Handy–Bessis bounds for a linear rotor in the potential −cos θ − 5 cos⁶θ, with M = 1

A linear rigid rotor at an angle θ to a field has H = J² + V, with V = −cos θ − 5 cos⁶θ, in units of its rotational constant. Its angular momentum about the field is M = 1, and J is not truncated. Bound the lowest level of this sector, E₀.

Bounds, including derived ones, are rounded outwards (lower ones down, upper ones up). Widths come from the printed numbers.

Let z = cos θ, with a prime for d/dz. The lowest state has no node, so μₜ = ∫zᵗ Gψ dz, with G = (1 − z²)^(1/2), are the moments of a positive measure. For a test function Gh, (H − E)Gh = GR with
  R = (z² − 1)h″ + 4zh′ + (−5z⁶ − z + 2 − E)h.
At E = E₀, ∫GRψ dz = 0. Taking h = zᵗ gives
  −5μₜ₊₆ − μₜ₊₁ + [(t + 1)(t + 2) − E]μₜ − t(t − 1)μₜ₋₂ = 0
With μ₀ = 1, in terms of E, μ₁, μ₂, μ₃ and μ₄,
  μ₆ = 0.4 − 0.2E − 0.2μ₁
  μ₇ = 1.2μ₁ − 0.2Eμ₁ − 0.2μ₂
  μ₈ = −0.4 + 2.4μ₂ − 0.2Eμ₂ − 0.2μ₃
  μ₉ = −1.2μ₁ + 4μ₃ − 0.2Eμ₃ − 0.2μ₄

Their Hankel matrix must be positive, also when weighted by 1 − z². For instance,
  μ₄μ₆ − μ₅² = 0.4μ₄ − 0.2Eμ₄ − 0.2μ₁μ₄ − μ₅² ≥ 0
  μ₆μ₈ − μ₇² = −0.16 + 0.08E + 0.08μ₁ + 0.96μ₂ − 0.56Eμ₂ + 0.04E²μ₂ − 0.08μ₃ + 0.04Eμ₃ − 1.44μ₁² + 0.48Eμ₁² − 0.04E²μ₁² − 0.04Eμ₁μ₂ + 0.04μ₁μ₃ − 0.04μ₂² ≥ 0
Where that fails, some h has R > 0, which the integral above forbids at E₀. At E = 1.2,
  h = z⁴ + 0.4z² + 0.4z + 2
  h′ = 4z³ + 0.8z + 0.4
  h″ = 12z² + 0.8
  R = −5z¹⁰ − 2z⁸ − 2z⁷ − 10z⁶ − z⁵ + 28.8z⁴ − 0.4z³ − 8.08z² − 0.08z + 0.8
R is positive for −1 < z < 1, with minimum 0.13 at z ≈ 0.407. As h > 0 too, the local energy E + R/h exceeds E, and E₀ > 1.2 (Barta).
At E = 1.62,
  h = z⁶ + 0.4z⁵ + 0.5z⁴ + 0.2z³ + z² + 1.6z + 5.38
  h′ = 6z⁵ + 2z⁴ + 2z³ + 0.6z² + 2z + 1.6
  h″ = 30z⁴ + 8z³ + 6z² + 1.2z + 2
  R = −5z¹² − 2z¹¹ − 2.5z¹⁰ − z⁹ − 5z⁸ − 9z⁷ + 27.08z⁶ + 15.652z⁵ − 16.01z⁴ − 5.324z³ + 2.78z² + 0.428z + 0.0444
R is positive for −1 < z < 1, with minimum 0.025 at z ≈ −0.670. Also h > 0, so E₀ > 1.62.
At E = 2.7,
  h = −1
  h′ = 0
  h″ = 0
  R = 5z⁶ + z + 0.7
R is positive for −1 < z < 1, with minimum 0.28 at z ≈ −0.506. Here h < 0, so the local energy E + R/h is below E, and E₀ < 2.7.
At E = 1.8,
  h = −z⁴ − 0.8z² − 2z − 7.5
  h′ = −4z³ − 1.6z − 2
  h″ = −12z² − 1.6
  R = 5z¹⁰ + 4z⁸ + 10z⁷ + 37.5z⁶ + z⁵ − 28.2z⁴ + 0.8z³ + 5.84z² − 0.9z + 0.1
R is positive for −1 < z < 1, with minimum 0.065 at z ≈ 0.0807. Here h < 0, so the local energy E + R/h is below E, and E₀ < 1.8.
The table has the best bounds found as more moments are used, each with an exactly checked h. Diagonalization guides the search for E. The interval's width is relative to the first excitation energy in this sector, E₁ − E₀ ≈ 3.54.

moments up to | matrix size | E₀ | width | seconds
z⁶ | 4 | [−4.1, 2.5] | 1.9 | 0.03
z⁸ | 5 | [−0.1, 1.92] | 0.57 | 0.05
z¹⁰ | 6 | [1.36, 1.76] | 0.11 | 0.04
z¹² | 7 | [1.630, 1.683] | 0.015 | 0.04
z¹⁴ | 8 | [1.6627, 1.6689] | 0.0018 | 0.04
z¹⁶ | 9 | [1.66627, 1.66703] | 2.1×10⁻⁴ | 0.06
z²⁰ | 11 | [1.6667404, 1.6667464] | 1.7×10⁻⁶ | 0.1
z²⁴ | 13 | [1.66674392, 1.66674397] | 1.4×10⁻⁸ | 0.1

With moments up to z¹⁰: without the matrix weighted by 1 − z², only E₀ ≤ 1.76 is found.

E₀ is concave in the coefficient of z in V, with slope ⟨z⟩. The same method gives E₀ ≥ 1.6231177 at −1.3 and E₀ ≥ 1.6994059 at −0.7. The chords to E₀ ≤ 1.66674397 at −1 put ⟨z⟩ in [0.108, 0.146], and diagonalization gives 0.127.

Perturbation theory about the free rotor multiplies its lowest state by 1 + h₁ + h₂ + …, with
  h₁ = (189z + 90z² + 75z⁴ + 70z⁶)/756
Its partial sums, of the terms as rounded, compare with the best bounds on E₀ as follows.

order | energy term | sum | (sum − nearer bound)/(E₁ − E₀)
0 and 1 | 37/21 ≈ 1.7619048 | 1.7619048 | 0.027
2 | ≈ −0.0768229 | 1.6850819 | 0.0052
3 | ≈ −0.0151628 | 1.6699191 | 9.0×10⁻⁴
4 | ≈ −0.0028135 | 1.6671056 | 1.0×10⁻⁴
5 | ≈ −0.0003794 | 1.6667262 | −5.0×10⁻⁶
6 | ≈ −0.0000063 | 1.6667199 | −6.8×10⁻⁶

Let E* be the lowest level for M = 2. With test functions (1 − z²) h,
  R = (z² − 1)h″ + 6zh′ + (−5z⁶ − z + 6 − E)h
  −5μₜ₊₆ − μₜ₊₁ + [(t + 2)(t + 3) − E]μₜ − t(t − 1)μₜ₋₂ = 0
  μ₆ = 1.2 − 0.2E − 0.2μ₁
  μ₇ = 2.4μ₁ − 0.2Eμ₁ − 0.2μ₂
  μ₈ = −0.4 + 4μ₂ − 0.2Eμ₂ − 0.2μ₃
At E = 5.66,
  h = z⁴ + 0.4z² + 0.6z + 3.6
  h′ = 4z³ + 0.8z + 0.6
  h″ = 12z² + 0.8
  R = −5z¹⁰ − 2z⁸ − 3z⁷ − 18z⁶ − z⁵ + 36.34z⁴ − 0.4z³ − 6.864z² + 0.204z + 0.424
R is positive for −1 < z < 1, with minimum 0.035 at z ≈ −0.320. Also h > 0, so E* > 5.66.
At E = 6,
  h = −z² − 100z − 600
  h′ = −2z − 100
  h″ = −2
  R = 5z⁸ + 500z⁷ + 3000z⁶ + z³ + 86z² + 2
R is positive for −1 < z < 1, with minimum 2.0 at z = 0. Here h < 0, so the local energy E + R/h is below E, and E* < 6.
Moments up to z²⁴ put E* in [5.85936969, 5.85936971], and E* − E₀ in [4.19262572, 4.19262579].